Cutting a C₂₄H₁₈ hydrocarbon with four hexagons into fragments: lower bounds in the Hubbard model

The molecule is C₂₄H₁₈, with the SMILES C=Cc1ccc2cc(C=Cc3ccccc3)c3ccccc3c2c1. Its 24 carbons, numbered in that order, have one π orbital each, and the 27 bonds are 1–2–…–16, 17–18–…–24, 3–24, 6–23, 8–17, 11–16 and 17–22. The Hamiltonian is H = −t Σ hᵢⱼ + U Σ nᵢ↑nᵢ↓, where hᵢⱼ = Σσ (c†ᵢσ cⱼσ + h.c.) hops along a bond. Here t = 1 and U = 12, so energies are in units of t.

We bound E₀, the lowest energy of this finite lattice model with 24 π electrons, using interacting pieces of at most six atoms.

Bounds are rounded outwards (lower ones down, upper ones up). Gaps and percentages come from the printed numbers.

From above, the best determinant found, which breaks spin symmetry with |n↑ − n↓| up to 0.99, gives −4.457 and a matrix-product state of bond dimension 300 gives E₀ ≤ −5.907, with a hopping energy of −11.5. For a lower bound, put xᵢ = nᵢ − 1 and qᵢ = xᵢ²/2. Since Σxᵢ = 0, the on-site terms equal 12Σqᵢ. If H is cut into pieces, E₀ is at least the sum of their lowest eigenvalues, each taken over all electron numbers N and spins S (Anderson's bound).

Start with the bonds. Each term is shared equally among those of the 27 pieces that contain it. Like pieces share a row.

piece | how many | N, S | energy ≥
−h₁₂ + 12q₁ + 6q₂ | 1 | 2, 0 | −0.4245
−h₂₃ + 6q₂ + 4q₃ | 13 | 2, 0 | −0.7016
−h₄₅ + 6(q₄ + q₅) | 9 | 2, 0 | −0.6056
−h₆,₂₃ + 4(q₆ + q₂₃) | 4 | 2, 0 | −0.8285

So E₀ ≥ −0.4245 − 13×0.7016 − 9×0.6056 − 4×0.8285 = −18.3097. The pieces' ground states disagree: ⟨q₂⟩ is 0.022 in {1, 2} but 0.055 in {2, 3} (the symmetry-averaged trial state has 0.018). Moving a little of a term to the piece where it contributes the higher energy raises the sum.

The next table tunes the shares, then adds a free-electron piece that spans the whole graph (its minimum is −Σ|one-electron levels|), and then lets overlapping pieces trade terms Sᵢ·Sⱼ, xᵢxⱼ and longer hops that cancel in the sum. A piece that lies inside a larger one is dropped. A linking piece is a bond that those rings miss, with its neighbours if that makes at most six.

pieces | how many | atoms in each | equal | tuned | free piece | trades | gap/hopping energy | seconds
bonds | 27 | 2 | −18.31 | −18.01 | −17.86 | −17.86 | 104% | 5.1
stars (an atom and its neighbours) | 23 | 3–4 | −9.94 | −7.31 | −7.31 | −7.24 | 12% | 14
connected triples | 37 | 3 | −11.03 | −8.62 | −8.62 | −8.58 | 23% | 19
hexagons with linking pieces | 8 | 4–6 | −8.29 | −7.20 | −7.20 | −7.13 | 11% | 46
connected sets of four | 58 | 4 | −10.39 | −6.99 | −6.99 | −6.74 | 7.2% | 200
bonds with all their neighbours | 26 | 4–6 | −9.33 | −6.65 | −6.65 | −6.47 | 4.9% | 97

For the bonds with all their neighbours, the three steps remove 78%, 0% and 5% of the equal shares' gap. The connected sets of four end above the hexagons with linking pieces, although the latter have up to six atoms.

Here is a whole certificate on the hexagons with linking pieces, with the shares from the column “tuned” rounded. A piece's slack is its mean in the trial state less its bound.

piece | copies | N, S | energy ≥ | slack
−(h₁₂ + h₂₃) − 0.6h₃₄ − 0.4h₃,₂₄ + 12(q₁ + q₂) + 11.9q₃ + 1.4q₄ | 1 | 5, 1/2 | −0.718 | 0.061
−0.4(h₃₄ + h₆,₂₃) − 0.6h₃,₂₄ − (h₄₅ + h₅₆ + h₂₃,₂₄) + 0.1q₃ + 10.6q₄ + 12(q₅ + q₂₄) + 5.5q₆ + 4.7q₂₃ | 1 | 6, 0 | −1.292 | 0.260
−(h₆₇ + h₂₂,₂₃) − 0.6h₆,₂₃ − 0.5(h₇₈ + h₁₇,₂₂) − 0.2h₈,₁₇ + 6.5q₆ + 12q₇ − 0.2q₈ + 3.1q₁₇ + 8.3q₂₂ + 7.3q₂₃ | 1 | 6, 0 | −1.185 | 0.508
−0.5(h₇₈ + h₉,₁₀) − h₈₉ − 0.8h₈,₁₇ + 12.2q₈ + 11.1q₉ + 0.2q₁₀ + 2.6q₁₇ | 1 | 5, 1/2 | −0.728 | 0.153
−0.1h₉,₁₀ + 0.8q₉ + q₁₀ | 1 | 2, 0 | −0.043 | 0.021
−0.4h₉,₁₀ − h₁₀,₁₁ − 0.5(h₁₁,₁₂ + h₁₁,₁₆) + 0.1q₉ + 10.8q₁₀ + 12.3q₁₁ + 0.8(q₁₂ + q₁₆) | 1 | 5, 1/2 | −0.537 | 0.081
−0.5(h₁₁,₁₂ + h₁₁,₁₆) − (h₁₂,₁₃ + h₁₃,₁₄ + h₁₄,₁₅ + h₁₅,₁₆) − 0.3q₁₁ + 11.2(q₁₂ + q₁₆) + 12(q₁₃ + q₁₄ + q₁₅) | 1 | 6, 0 | −1.212 | 0.023
−(h₁₇,₁₈ + h₁₈,₁₉ + h₁₉,₂₀ + h₂₀,₂₁ + h₂₁,₂₂) − 0.5h₁₇,₂₂ + 6.3q₁₇ + 12(q₁₈ + q₁₉ + q₂₀ + q₂₁) + 3.7q₂₂ | 1 | 6, 0 | −1.531 | 0.231

So E₀ ≥ −0.718 − 1.292 − 1.185 − 0.728 − 0.043 − 0.537 − 1.212 − 1.531 = −7.246. The slacks add up to 1.338, which is this certificate's gap up to rounding, and 38% of that lies in the piece on {6, 7, 8, 17, 22, 23}. The best entry in the table of all the cuts gives −6.47 ≤ E₀ ≤ −5.907.